Quantum Max Cut on a graph with 9 vertices and 14 edges

On 9 qubits, hᵢⱼ = (1 − SWAPᵢⱼ)/2 projects on a singlet. Bound the top eigenvalue λ of Σ hᵢⱼ over the 14 edges 1–2, 1–3, 2–3, 2–6, 3–4, 3–5, 4–5, 4–9, 5–6, 5–7, 6–7, 7–8, 7–9, 8–9.

Bounds are rounded outwards (lower ones down, upper ones up). Percentages come from the printed bounds, and the share of λ that the matching achieves is rounded down.

Any state's score bounds λ from below. A maximum cut, {1,3,5,6,8,9} | {2,4,7}, misses 1–3, 3–5, 5–6, 8–9, and scores 10/2 as a product state. Singlets on the matching 2–6, 3–5, 4–9, 7–8 leave 1/4 on the other edges, and score 4 + 10/4 = 6.5.

From above, a star of d edges has Σh ≤ (d+1)/2, so the positive parts of 2⟨h⟩ − 1 form a fractional matching. Its dual, yᵢ + yⱼ ≥ 1 with y = 1/2 on every vertex, gives λ ≤ (14 + 4.5)/2 = 9.25.

Squares of Hermitian operators are nonnegative, and expand by h² = h and {hᵢⱼ, hᵢₖ} = (hᵢⱼ + hᵢₖ − hⱼₖ)/2. Images are under (1 8)(2 9)(3 7)(4 6).
  (3 − 2(h₁₂ + h₁₃ + h₂₃))² = 9 − 6(h₁₂ + h₁₃ + h₂₃), weight 1, 2 images
  (3 − 2(h₃₄ + h₃₅ + h₄₅))² = 9 − 6(h₃₄ + h₃₅ + h₄₅), weight 1, 2 images
The weighted sum is ≥ 0, with constant 2×9 + 2×9 = 36. Each coefficient of −h should reach 6:
  1–2, 8–9: 6
  1–3, 7–8: 6
  2–3, 7–9: 6
  2–6, 4–9: 0, short by 6 each
  3–4, 6–7: 6
  3–5, 5–7: 6
  4–5, 5–6: 6
Since h ≤ 1, λ ≤ (36 + 12)/6 = 8.

Diagonalization certifies 7.31394 ≤ λ ≤ 7.31395. Measured from the lower end, the stars are 26% off and these squares 9.4%. At level k of a hierarchy, a semidefinite program finds the best sum of squares of degree-k polynomials in Paulis or swaps:
  Pauli level 1 (20 moments): λ ≤ 9.5001, 30% off
  swap level 1 (218 moments): λ ≤ 7.5657, 3.4% off
  Pauli level 2 (218 moments, 0.1 s): λ ≤ 7.4247, 1.5% off
  swap level 1 plus products of two edges (655 moments, 0.6 s): λ ≤ 7.31395, <0.001% off

Uncertified ⟨h⟩ at swap level 1 (in brackets, the top eigenstate), for one edge of each symmetry class: 0.44 (0.39) on 1–2, 0.65 (0.66) on 1–3, 0.38 (0.36) on 2–3, 0.85 (0.89) on 2–6, 0.43 (0.35) on 3–4, 0.62 (0.64) on 3–5, 0.41 (0.37) on 4–5. The relaxation puts 12.054 on the 36 pairs within {1…9}, where a total spin ≥ 1/2 allows (9 − 1)(9 + 3)/8 = 12. That constraint alone gives 7.5617, closing 2% of the gap.

Total spin 9/2 scores 0. For each lower total spin S, the top eigenvalue, and its bound from swap level 1 with ⟨hS²⟩ = S(S+1)⟨h⟩ imposed:
  S = 7/2, irrep [8,1], dimension 9 − 1 = 8: x/2 ≈ 2.882, where x⁴ − 16x³ + 92x² − 223x + 189 = 0; bound 2.934
  S = 5/2, irrep [7,2], dimension 36 − 9 = 27: 5.238; bound 5.356
  S = 3/2, irrep [6,3], dimension 84 − 36 = 48: 6.677; bound 6.897
  S = 1/2, irrep [5,4], dimension 126 − 84 = 42: 7.314; bound 7.551
Only S = 1/2 has a bound reaching λ.

By the printed squares alone, the matching achieves 6.5/8 ≥ 81.2% of λ.